Slowest relaxation of a stirred mixture of 3 species

N particles react by
2A ⇌ A + C, k = 1 forward, 3 back
2A ⇌ 2B, k = 4 forward, 9 back
2A ⇌ B + C, k = 2 forward, 9 back
at rates k·nn′/N, or k·n(n − 1)/N for like reactants. Bound the master equation's least nonzero decay rate Δ, over all compositions, as N → ∞.

All bounds are rounded outwards (lower ones down, upper ones up). The percentage width comes from the printed bounds.

Write dp/dt = −Hp/N. Detailed balance holds at A:B:C = 3:2:1, so H is similar to a sum of positive terms hᵢⱼ, one for each pair of particles. Two particles: H = [[14,−3,−18,−9], [−2,3,0,0], [−8,0,18,0], [−4,0,0,9]] on AA,AC,BB,BC; and H = 0 on any other pair. So a pair term has norm at most 29.054.

Upper bounds. The fractions obey a′ = −13a² + 3ac + 18b² + 18bc, b′ = 10a² − 18b² − 9bc, c′ = 3a² − 3ac − 9bc. Near an equilibrium, linear observables are eigenfunctions up to an error of order 1/√N, so each nonzero eigenvalue x of the linearized dynamics is at least Δ. Among the species present, its matrix is minus the Jacobian. For absent species it is instead minus the rate matrix of one such particle in that background, which counts as lost when a reaction leaves two of them. For example, by composition A:B:C,
0:0:1 has [[3,0,0], [0,9,0], [0,0,0]], x(x − 3)(x − 9) = 0, so Δ ≤ 3.
3:2:1 has [[25,−30,−15], [−20,27,6], [−5,3,9]]/2, x(2x² − 61x + 225) = 0, so Δ ≤ (61 − √1921)/4 ≤ 4.293.

Lower bounds. H² sums products of pair terms that coincide (≥ 0), share one particle (T) or are disjoint (R ≥ 0). If T + tR ≥ κH for n particles and some fixed t, averaging over the n-subsets of N particles gives T + tR(n − 3)/(N − 3) ≥ κH(N − 2)/(n − 2). For large N the left side is at most H², so Δ ≥ κ/(n − 2). For n = 3, κ is the least generalized eigenvalue away from the zero mode. On the class of connected states on which H acts:
AAA,AAB,AAC,ABB,ABC,ACC,BBB,BBC,BCC: H = [[42,0,−6,−18,−9,0,0,0,0], [0,14,0,0,−3,0,−54,−18,0], [−6,0,20,0,0,−6,0,−18,−18], [−24,0,0,18,0,0,0,0,0], [−12,−2,0,0,12,0,0,0,0], [0,0,−2,0,0,6,0,0,0], [0,−8,0,0,0,0,54,0,0], [0,−4,−8,0,0,0,0,36,0], [0,0,−4,0,0,0,0,0,18]], T = [[1194,18,−270,−504,−279,36,0,108,108], [36,324,144,0,−27,0,−1944,−486,0], [−270,72,252,72,36,−54,0,−432,−270], [−672,0,96,288,144,0,0,0,0], [−372,−18,48,144,126,0,0,0,0], [12,0,−18,0,0,18,0,0,0], [0,−288,0,0,0,0,1944,0,0], [48,−108,−192,0,0,0,0,810,0], [24,0,−60,0,0,0,0,0,162]], (κ − 36)(6κ⁷ − 363κ⁶ + 6079κ⁵ − 544κ⁴ − 607302κ³ + 3335715κ² − 2985255κ − 6403536) = 0, κ = −9.750
That proves nothing.

Lower bounds on Δ as n grows. Knabe's version uses only the n-particle gap ε and the pair term's norm, and the other columns are κ/(n − 2):
n | largest matrix | gap ε of H ≥ | Knabe (ε − 29.054)/(n − 2) | t = 0 | t = 1 | t = 100 | seconds
3 | 9 | 3.977 | none | fails (≈ −9.8) | fails (≈ −9.8) | fails (≈ −9.8) | 0.01
4 | 14 | 7.156 | none | fails (≈ −3.3) | fails (≈ −0.98) | 1.56 | 0.01
5 | 20 | 9.721 | none | fails (≈ −0.32) | 1.02 | 2.928 | 0.01
7 | 35 | 15.57 | none | 0.581 | 1.97 | 2.988 | 0.02
10 | 65 | 24.79 | none | 0.945 | 2.51 | 2.9940 | 0.03
15 | 135 | 39.89 | 0.833 | 1.18 | 2.70 | 2.9965 | 0.08
25 | 350 | 69.94 | 1.77 | 1.34 | 2.83 | 2.9981 | 0.6

So 2.9981 ≤ Δ ≤ 3, a width of 0.063% of the upper bound. A worst state (uncertified) at n = 25, t = 100 has mean composition 4:≈0:96%, against 0:0:100% for the best equilibrium above.